Dicke model of 4 + 2 qubits with a direct dipole coupling

Qubits with Pauli matrices X, Y, Z form groups of N = 4 and 2, and Σₛ sums over group s. They couple to an untruncated mode through q = a + a† and yₛ = ΣₛXᵢ/√Nₛ. In units of a's quantum,
H = a†a + 0.125Σ₁Zᵢ + 0.5Σ₂Zᵢ + 0.25qy₁ + 0.6qy₂ − 0.1y₁².
Enclose the ground energy E over all spin sectors, and ⟨q²⟩.

Bounds are rounded outwards (lower ones down, upper ones up), and product states' energies are rounded up. Gaps come from the printed numbers.

With |A|² = A†A, a†a = |a − a†|²/4 + q²/4 − 1/2, so the commuting coordinates x = (q, y₁, y₂) have the potential xᵀKx/4, with K = [1, 0.5, 1.2; 0.5, −0.4, 0; 1.2, 0, 0]. The qubits' splittings are Δ = 0.25, 1. If each group were an oscillator (Holstein–Primakoff), the squared frequencies would be the eigenvalues of diag(1, 0.25, 1)(K + diag(0, 0.25, 1)), so z³ − 1.9625z² − 0.5775z + 0.046 = 0 and z ≈ −0.317, 0.0655, 2.21. A negative root means that ⟨X⟩ = 0 is unstable at large N, so there is no estimate. A product state with ⟨X⟩ = 0.965, 0.905, and each mode in its best Gaussian state, gives E ≤ −2.4994. Ritz's method on 465 permutation-symmetric states about ⟨X⟩ = 0 gives E ≤ −2.5289, a gain of C ≈ 0.0295.

From below, subtract |A|²/4 for one operator A on each mode and each qubit, as if the ground state were a Gaussian in x.
For a: A = (a − a†) + 0.94q + 0.64y₁ + 0.86y₂. Its commutator leaves (0.94 − 1)/2 = −0.03.
For a qubit of group 1: A = −icY + 1.02(X − y₁/√4) + (0.07q + 0.2y₁ − 0.13y₂)/√4. Its own X has the weight 1.02 + (0.2 − 1.02)/4 = 0.815, so c = 0.25/0.815 ≈ 0.30675 makes the commutator supply 0.125Z. In the sum over the group, Σ(X − y/√N)² = N − y² and its cross terms cancel, so the group costs 4(c² + 1.02²)/4 ≤ 1.1345.
For a qubit of group 2: A = −icY + 1.55(X − y₂/√2) + (0.3q − 0.41y₁ + 1.27y₂)/√2. Its own X has the weight 1.55 + (1.27 − 1.55)/2 = 1.41, so c = 1/1.41 ≈ 0.70922, and the cost is 2(c² + 1.55²)/4 ≤ 1.4528.
Let W's rows be the linear forms in x that end each A. What is left of K is
K + diag(0, 1.02², 1.55²) − WᵀW = [0.0215, 0.0074, 0.0197; 0.0074, 0.0227, −0.0037; 0.0197, −0.0037, 0.0331].
That is positive semidefinite, with the nonzero pivots 0.022, 0.020, 0.0096, so E ≥ −0.03 − 1.1345 − 1.4528 = −2.6173.

With more digits, and with parts of W left out:
restriction | lower bound | gap/C | time
no x in the mode's A (adiabatic) | −3.001 | 16 | 20 ms
W diagonal | −3.357 | 28 | 10 ms
no q in the qubits' A | −2.640 | 3.8 | 20 ms
no y in the mode's A | −2.962 | 15 | 20 ms
no restriction | −2.5962 | 2.3 | 20 ms

Re-optimized squares give H + 0.05q² ≥ −2.3068 and H − 0.05q² ≥ −3.0382. Subtracting E ≤ −2.5289 and dividing shows 4.442 ≤ ⟨q²⟩ ≤ 10.186 in the ground state, where a's vacuum has 1.

With one thing changed, and C taken afresh in each row:
change | product state's ⟨X⟩ | its energy | oscillator estimate | E | gap/C
mode–qubit couplings × 0.25 | 0.615, 0.036 | −1.6142 | unstable | [−1.6686, −1.6648] | 0.075
× 0.5 | 0.776, 0.245 | −1.6543 | unstable | [−1.7494, −1.7394] | 0.12
× 0.75 | 0.917, 0.712 | −1.889 | unstable | [−2.007, −1.962] | 0.62
× 1.5 | 0.99, 0.981 | −4.6230 | unstable | [−4.6813, −4.6298] | 7.6
× 2 | 0.997, 0.994 | −7.7494 | unstable | [−7.7866, −7.7518] | 15
each N × 4 | 0.97, 0.905 | −9.978 | unstable | [−10.064, −10.001] | 2.7
each N × 20 | 0.971, 0.905 | −49.868 | unstable | [−49.951, −49.890] | 2.8